A lower bound worked in full for H₂CCHBHNH₂ with B–N at 1.7 Å, (4e, 4o)

The model geometry is planar Cs, with these bond lengths in Å: C1–C2 1.33; B–C2 1.56; B–N 1.38; C1–H1 1.08; C1–H2 1.08; C2–H3 1.09; B–H4 1.17; N–H5 1.01; N–H6 1.01. Angles: B–C2–C1 125°, N–B–C2 119°, H3–C2–C1 117°, H1–C1–C2 123°, H2–C1–C2 121°, H4–B–C2 122°, H5–N–B 123°, H6–N–B 124°. Dihedrals: N–B–C2–C1 180°, B–C2–C1–H1 180°, H5–N–B–C2 0°. From there B–N is set to 1.7 Å, the pieces moving rigidly. H is the Coulomb Hamiltonian of 4 electrons in the 4 natural orbitals of a ¹A′ CASSCF/6-31G solution, with 13 inner orbitals (12 a′, 1 a″) kept full.

Orbitals (Cs labels; main atomic weights):
1 (a′): σ(B–N); N 2p 49%, B 2p 26%
2 (a″): π(B–N); N 2p 87%, B 2p 12%
3 (a″): π*(B–N); B 2p 49%, N 2p 12%, non-valence 35%
4 (a′): σ*(B–N); B 2p 40%, N 2p 22%, B 2s 21%

With E_pq = Σ_σ a†_pσ a_qσ, and leaving out the constant energy of the nuclei and inner orbitals, H = Σ h_pq E_pq + ½ Σ (pq|rs)(E_pq E_rs − δ_qr E_ps). The integrals below, rounded to whole millihartrees (mEh), define this finite model, whose lower bounds say nothing about the continuum. Those not related to them by permutation symmetry are zero.
h₁₁ = −2250, h₂₂ = −1932, h₃₃ = −1224, h₄₄ = −1429, h₁₄ = 372, h₂₃ = −398
(11|11) = 651, (22|22) = 564, (33|33) = 458, (44|44) = 632, (11|22) = 519, (11|33) = 473, (11|44) = 619, (22|33) = 479, (22|44) = 497, (33|44) = 483
(12|12) = 48, (13|13) = 20, (14|14) = 165, (23|23) = 131, (24|24) = 24, (34|34) = 41
(11|14) = −121, (11|23) = 119, (12|13) = 10, (12|24) = −16, (12|34) = −39, (13|24) = −21, (13|34) = −4, (14|22) = −133, (14|23) = −112, (14|33) = −84, (14|44) = −99, (22|23) = 163, (23|33) = 121, (23|44) = 112, (24|34) = 10

Enclose its lowest singlet energy E by a trial state and a certificate short enough to check.

Energy bounds are rounded outwards (lower ones down, upper ones up), and floors on eigenvalues and the certificate's constant are rounded down. Gaps come from the printed energies.

The determinant Φ with occupations |2200⟩ has E₀ = 2h₁₁ + 2h₂₂ + (11|11) + (22|22) + 4(11|22) − 2(12|12) = −5169. These orthogonal functions have its spin:
E₃₂E₄₁Φ, with squared norm 4 and coupling to Φ −2(13|24) + 4(14|23) = −406
E₄₁²Φ/2, with coupling to Φ (14|14) = 165, lies −2h₁₁ + 2h₄₄ − (11|11) + (44|44) − 4(11|22) + 4(22|44) + 2(12|12) − 2(24|24) = 1583 above it
E₃₂²Φ/2, with coupling to Φ (23|23) = 131
E₃₁²E₄₂²Φ/4, with coupling to Φ 0
On Φ and these, H − E₀ has the lower triangle [0; −406, 6534; 165, −370, 1583; 131, −370, 0, 1182; 0, −406, 131, 165, 2803]. The coefficients 1, 0.05, −0.09, −0.09, 0.02 give E ≤ −5169 − 49.2449/1.0266 ≤ −5216.96. Full CI, which is numerically exact, gives E ≤ −5219.489, so the correlation energy E₀ − E is 50.489 mEh.

On 4 electrons, H is a sum over pairs of K = (h + h′)/3 + v, where h and h′ act on the pair's two electrons and v is their repulsion. A singlet has on average 3 singlet and 3 triplet pairs. Each costs at least K's lowest eigenvalue for its spin (the D condition). The normalized pair 11 has 2×(−2250)/3 + 651 = −849.0, and 12 has (−2250 − 1932)/3 + 519 ± 48. Here are K's blocks, as rounded lower triangles, each with a floor on its eigenvalues that was proved by exact elimination.
Singlet 11, 14, 22, 23, 33, 44: [−849.0; 4.2, −442.3; 48.0, −22.6, −724.0; 14.1, −60.0, 42.9, −442.0; 20.0, −5.7, 131.0, −16.5, −358.0; 165.0, 35.4, 24.0, 14.1, 41.0, −320.7] ≥ −906.0
Singlet 12, 13, 24, 34: [−827.0; −3.7, −665.0; −25.0, −151.0, −599.3; −133.0, 36.0, −10.7, −360.3] ≥ −865.8
Triplet 12, 13, 24, 34: [−923.0; −23.7, −705.0; −7.0, 73.0, −647.3; 91.0, −44.0, −30.7, −442.3] ≥ −940.8
Triplet 14, 23: [−772.3; −18.0, −704.0] ≥ −776.8
So E ≥ −3×906.0 − 3×940.8 = −5540.4, a gap of 636% of the correlation energy.

Holes give the Q condition. The full shell has the Fock elements F₁₁ = −2250 + 651 + 2×519 − 48 + 2×473 − 20 + 2×619 − 165 = 1390, F₂₂ = −1932 + 564 + 2×519 − 48 + 2×479 − 131 + 2×497 − 24 = 1419, F₃₃ = −1224 + 458 + 2×473 − 20 + 2×479 − 131 + 2×483 − 41 = 1912, F₄₄ = −1429 + 632 + 2×619 − 165 + 2×497 − 24 + 2×483 − 41 = 2171, F₁₄ = −262 and F₂₃ = 328, and the energy tr(h + F) = 57. Its 4 holes have −F for h and the same repulsion, and form 3 singlet and 3 triplet pairs.
Singlet 11, 14, 22, 23, 33, 44: [−275.7; −47.6, −403.0; 48.0, −22.6, −382.0; 14.1, −60.0, 75.9, −500.3; 20.0, −5.7, 131.0, 16.5, −816.7; 165.0, −16.5, 24.0, 14.1, 41.0, −815.3] ≥ −888.7
Singlet 12, 13, 24, 34: [−369.3; 19.7, −607.7; −61.7, −151.0, −675.7; −133.0, −0.7, 12.7, −837.0] ≥ −872.3
Triplet 12, 13, 24, 34: [−465.3; −0.3, −647.7; 29.7, 73.0, −723.7; 91.0, −7.3, −7.3, −919.0] ≥ −937.4
Triplet 14, 23: [−733.0; −18.0, −762.3] ≥ −770.9
So E ≥ 57 − 3×888.7 − 3×937.4 = −5421.3, a gap of 400%.

Subtracting squares first does better. Let γ_pq = ⟨E_pq⟩ and Γ_pq,rs = Σ_στ ⟨a†_pσ a†_qτ a_sτ a_rσ⟩ = Γ_qp,sr = Γ_rs,pq in a real state, so that ⟨H⟩ = Σ h_pq γ_pq + ½ Σ (pr|qs) Γ_pq,rs. ‖B‖² is ⟨B†B⟩ summed over any spin components, P†_pq = a†_p↑a†_q↓ + a†_q↑a†_p↓ (one term if p = q), T†_pq creates a normalized triplet pair, and σ_pq = a†_p σ a_q with Pauli's matrices.
s₁ = ‖T†₁₄‖² = 3 − 1.5γ₁₁ − 1.5γ₄₄ + 0.5Γ₁₄,₁₄ − 0.5Γ₁₄,₄₁
s₂ = ‖P†₁₁ + 0.47P†₂₂ + 0.11P†₄₄ + 0.07P†₃₃‖² = 1.2379 − γ₁₁ − 0.2209γ₂₂ − 0.0049γ₃₃ − 0.0121γ₄₄ + 0.5Γ₁₁,₁₁ + 0.11045Γ₂₂,₂₂ + 0.00245Γ₃₃,₃₃ + 0.00605Γ₄₄,₄₄ + 0.47Γ₁₁,₂₂ + 0.07Γ₁₁,₃₃ + 0.11Γ₁₁,₄₄ + 0.0329Γ₂₂,₃₃ + 0.0517Γ₂₂,₄₄ + 0.0077Γ₃₃,₄₄
s₃ = ‖E₂₃ − 0.47E₁₄ − 0.16E₄₁ + 0.15E₃₂‖² = 0.0256γ₁₁ + 0.0225γ₂₂ + γ₃₃ + 0.2209γ₄₄ + 0.2465Γ₁₄,₄₁ + 1.0225Γ₂₃,₃₂ + 0.1504Γ₁₁,₄₄ − 0.461Γ₁₂,₄₃ − 0.988Γ₁₃,₄₂ + 0.3Γ₂₂,₃₃
s₄ = ‖E₁₄ + 0.11E₃₃ − 0.11E₃₂ + 0.09E₄₁‖² = 0.0081γ₁₁ + 0.0121γ₂₂ + 0.0121γ₃₃ + γ₄₄ − 0.0242γ₂₃ + 1.0081Γ₁₄,₄₁ + 0.0121Γ₂₃,₃₂ + 0.0121Γ₃₃,₃₃ + 0.18Γ₁₁,₄₄ − 0.22Γ₁₂,₄₃ − 0.0198Γ₁₃,₄₂ + 0.2398Γ₁₃,₄₃ − 0.0242Γ₂₃,₃₃
s₅ = ‖E₂₁ − 0.92E₃₄ − 0.21E₁₂ − 0.06E₂₄‖² = γ₁₁ + 0.0441γ₂₂ + 0.85γ₄₄ − 0.12γ₁₄ + 1.0441Γ₁₂,₂₁ + 0.0036Γ₂₄,₄₂ + 0.8464Γ₃₄,₄₃ − 0.42Γ₁₁,₂₂ − 0.12Γ₁₂,₂₄ − 1.84Γ₁₃,₂₄ + 0.0252Γ₁₄,₂₂ + 0.3864Γ₁₄,₂₃ + 0.1104Γ₂₄,₄₃
s₆ = ‖P†₂₂ + 0.41P†₂₃ − 0.14P†₁₄ + 0.08P†₃₃‖² = 1.3818 − 0.0196γ₁₁ − 1.1681γ₂₂ − 0.1745γ₃₃ − 0.0196γ₄₄ − 0.8856γ₂₃ + 0.0196Γ₁₄,₁₄ + 0.0196Γ₁₄,₄₁ + 0.5Γ₂₂,₂₂ + 0.1681Γ₂₃,₂₃ + 0.1681Γ₂₃,₃₂ + 0.0032Γ₃₃,₃₃ − 0.28Γ₁₄,₂₂ − 0.1148Γ₁₄,₂₃ − 0.1148Γ₁₄,₃₂ − 0.0224Γ₁₄,₃₃ + 0.82Γ₂₂,₂₃ + 0.08Γ₂₂,₃₃ + 0.0656Γ₂₃,₃₃
s₇ = ‖P†₁₂ − 0.58P†₂₄ + 0.56P†₁₃‖² = 3.3 − 1.3136γ₁₁ − 1.3364γ₂₂ − 0.3136γ₃₃ − 0.3364γ₄₄ + 1.16γ₁₄ − 1.12γ₂₃ + Γ₁₂,₁₂ + Γ₁₂,₂₁ + 0.3136Γ₁₃,₁₃ + 0.3136Γ₁₃,₃₁ + 0.3364Γ₂₄,₂₄ + 0.3364Γ₂₄,₄₂ + 1.12Γ₁₂,₁₃ − 1.16Γ₁₂,₂₄ + 1.12Γ₁₂,₃₁ − 1.16Γ₁₂,₄₂ − 0.6496Γ₁₃,₂₄ − 0.6496Γ₁₃,₄₂
s₈ = ‖σ₁₄ − 0.83σ₂₃ + 0.12σ₃₂ − 0.12σ₄₁‖² = 0.0432γ₁₁ + 0.0432γ₂₂ + 2.0667γ₃₃ + 3γ₄₄ − 2.0288Γ₁₄,₁₄ − 1.0144Γ₁₄,₄₁ − 1.4066Γ₂₃,₂₃ − 0.7033Γ₂₃,₃₂ + 0.72Γ₁₁,₄₄ − 0.8784Γ₁₂,₃₄ − 0.4392Γ₁₂,₄₃ + 3.3776Γ₁₃,₂₄ + 1.6888Γ₁₃,₄₂ + 0.5976Γ₂₂,₃₃
s₉ = ‖E₁₃ + 0.21E₂₁‖² = 0.0441γ₁₁ + γ₃₃ + 0.0441Γ₁₂,₂₁ + Γ₁₃,₃₁ + 0.42Γ₁₁,₂₃
s₁₀ = ‖E₂₄ − 0.71E₁₃ + 0.03E₄₂‖² = 0.0009γ₂₂ + 0.5041γ₃₃ + γ₄₄ + 0.5041Γ₁₃,₃₁ + 1.0009Γ₂₄,₄₂ − 0.0426Γ₁₂,₃₄ − 1.42Γ₁₄,₃₂ + 0.06Γ₂₂,₄₄

In ⟨H⟩ − 206.9s₁ − 187s₂ − 267s₃ − 351s₄ − 98s₅ − 128s₆ − 17.1s₇ − 34s₈ − 40.7s₉ − 90s₁₀, these coefficients change:
constant: −3×206.9 − 1.2379×187 − 1.3818×128 − 3.3×17.1 ≥ −1085.49
γ₁₁: −2250 + 1.5×206.9 + 187 − 0.0256×267 − 0.0081×351 − 98 + 0.0196×128 + 1.3136×17.1 − 0.0432×34 − 0.0441×40.7 ≈ −1838.62
γ₂₂: −1932 + 0.2209×187 − 0.0225×267 − 0.0121×351 − 0.0441×98 + 1.1681×128 + 1.3364×17.1 − 0.0432×34 − 0.0009×90 ≈ −1734.45
γ₃₃: −1224 + 0.0049×187 − 267 − 0.0121×351 + 0.1745×128 + 0.3136×17.1 − 2.0667×34 − 40.7 − 0.5041×90 ≈ −1622.97
γ₄₄: −1429 + 1.5×206.9 + 0.0121×187 − 0.2209×267 − 351 − 0.85×98 + 0.0196×128 + 0.3364×17.1 − 3×34 − 90 ≈ −1793.41
γ₁₄: 744 + 0.12×98 − 1.16×17.1 ≈ 735.92
γ₂₃: −796 + 0.0242×351 + 0.8856×128 + 1.12×17.1 ≈ −655
Γ₁₁,₁₁: 325.5 − 0.5×187 = 232
Γ₁₂,₁₂: 519 − 17.1 = 501.9
Γ₁₂,₂₁: 48 − 1.0441×98 − 17.1 − 0.0441×40.7 ≈ −73.22
Γ₁₃,₁₃: 473 − 0.3136×17.1 ≈ 467.64
Γ₁₃,₃₁: 20 − 0.3136×17.1 − 40.7 − 0.5041×90 ≈ −71.43
Γ₁₄,₁₄: 619 − 0.5×206.9 − 0.0196×128 + 2.0288×34 ≈ 582.02
Γ₁₄,₄₁: 165 + 0.5×206.9 − 0.2465×267 − 1.0081×351 − 0.0196×128 + 1.0144×34 ≈ −119.23
Γ₂₂,₂₂: 282 − 0.11045×187 − 0.5×128 ≈ 197.35
Γ₂₃,₂₃: 479 − 0.1681×128 + 1.4066×34 ≈ 505.31
Γ₂₃,₃₂: 131 − 1.0225×267 − 0.0121×351 − 0.1681×128 + 0.7033×34 ≈ −143.86
Γ₂₄,₂₄: 497 − 0.3364×17.1 ≈ 491.25
Γ₂₄,₄₂: 24 − 0.0036×98 − 0.3364×17.1 − 1.0009×90 ≈ −72.19
Γ₃₃,₃₃: 229 − 0.00245×187 − 0.0121×351 − 0.0032×128 ≈ 223.89
Γ₃₄,₄₃: 41 − 0.8464×98 ≈ −41.95
Γ₄₄,₄₄: 316 − 0.00605×187 ≈ 314.87
Γ₁₁,₂₂: 48 − 0.47×187 + 0.42×98 = 1.27
Γ₁₁,₂₃: 20 − 0.42×40.7 ≈ 2.91
Γ₁₁,₃₃: 20 − 0.07×187 = 6.91
Γ₁₁,₄₄: 165 − 0.11×187 − 0.1504×267 − 0.18×351 − 0.72×34 ≈ 16.61
Γ₁₂,₁₃: 238 − 1.12×17.1 ≈ 218.85
Γ₁₂,₂₄: −32 + 0.12×98 + 1.16×17.1 ≈ −0.4
Γ₁₂,₃₁: 20 − 1.12×17.1 ≈ 0.85
Γ₁₂,₃₄: −42 + 0.8784×34 + 0.0426×90 ≈ −8.3
Γ₁₂,₄₂: −266 + 1.16×17.1 ≈ −246.16
Γ₁₂,₄₃: −224 + 0.461×267 + 0.22×351 + 0.4392×34 ≈ −8.76
Γ₁₃,₂₄: −78 + 1.84×98 + 0.6496×17.1 − 3.3776×34 ≈ −1.41
Γ₁₃,₄₂: −224 + 0.988×267 + 0.0198×351 + 0.6496×17.1 − 1.6888×34 ≈ 0.43
Γ₁₃,₄₃: −168 − 0.2398×351 ≈ −252.17
Γ₁₄,₂₂: −32 − 0.0252×98 + 0.28×128 ≈ 1.37
Γ₁₄,₂₃: −78 − 0.3864×98 + 0.1148×128 ≈ −101.17
Γ₁₄,₃₂: −42 + 0.1148×128 + 1.42×90 ≈ 100.49
Γ₁₄,₃₃: −8 + 0.0224×128 ≈ −5.13
Γ₂₂,₂₃: 326 − 0.82×128 = 221.04
Γ₂₂,₃₃: 131 − 0.0329×187 − 0.3×267 − 0.08×128 − 0.5976×34 ≈ 14.19
Γ₂₂,₄₄: 24 − 0.0517×187 − 0.06×90 ≈ 8.93
Γ₂₃,₃₃: 242 + 0.0242×351 − 0.0656×128 ≈ 242.1
Γ₂₄,₄₃: 20 − 0.1104×98 ≈ 9.18
Γ₃₃,₄₄: 41 − 0.0077×187 ≈ 39.56
Sharing each, unrounded, among its equal moments gives new integrals, and a new K.
Singlet 11, 14, 22, 23, 33, 44: [−761.75; 2.34, −747.88; 1.27, 0.97, −761.61; 2.05, −0.34, 1.91, −757.69; 6.91, −3.63, 14.19, 16.80, −634.21; 16.61, 33.45, 8.93, 14.14, 39.56, −565.87] ≥ −763.49
Singlet 12, 13, 24, 34: [−762.34; 0.68, −757.66; −0.63, −0.49, −756.89; −8.53, −7.43, 7.42, −697.74] ≥ −763.49
Triplet 12, 13, 24, 34: [−615.91; −0.17, −614.79; 0.23, −0.92, −612.52; 0.23, −0.57, −1.76, −613.84] ≥ −616.09
Triplet 14, 23: [−509.43; −100.83, −469.97] ≥ −592.45
So E ≥ −1085.49 − 3×763.49 − 3×616.09 = −5224.23, a gap of 9.4%, and with the short trial state −5224.23 ≤ E ≤ −5216.96.

What each square buys, with the weights optimized afresh each time:
square | E ≥ with those up to it | E ≥ with all but it
s₁ | −5430 | −5376.6
s₂ | −5369.8 | −5320.2
s₃ | −5330.2 | −5302.4
s₄ | −5309.8 | −5259.4
s₅ | −5290.5 | −5245.0
s₆ | −5278.9 | −5286.6
s₇ | −5244.5 | −5254.6
s₈ | −5233.0 | −5238.9
s₉ | −5229.5 | −5229.7
s₁₀ | −5223.4 | −5229.5

A semidefinite program over all squares of aa, a†a† and a†a (DQG) certifies −5220.468 (a gap of 1.9%, in 0.05 s). Adding T1 and T2′, the sums of two squares of cubic operators whose three-electron terms cancel, gives −5219.660 (a gap of 0.34%, in 0.1 s).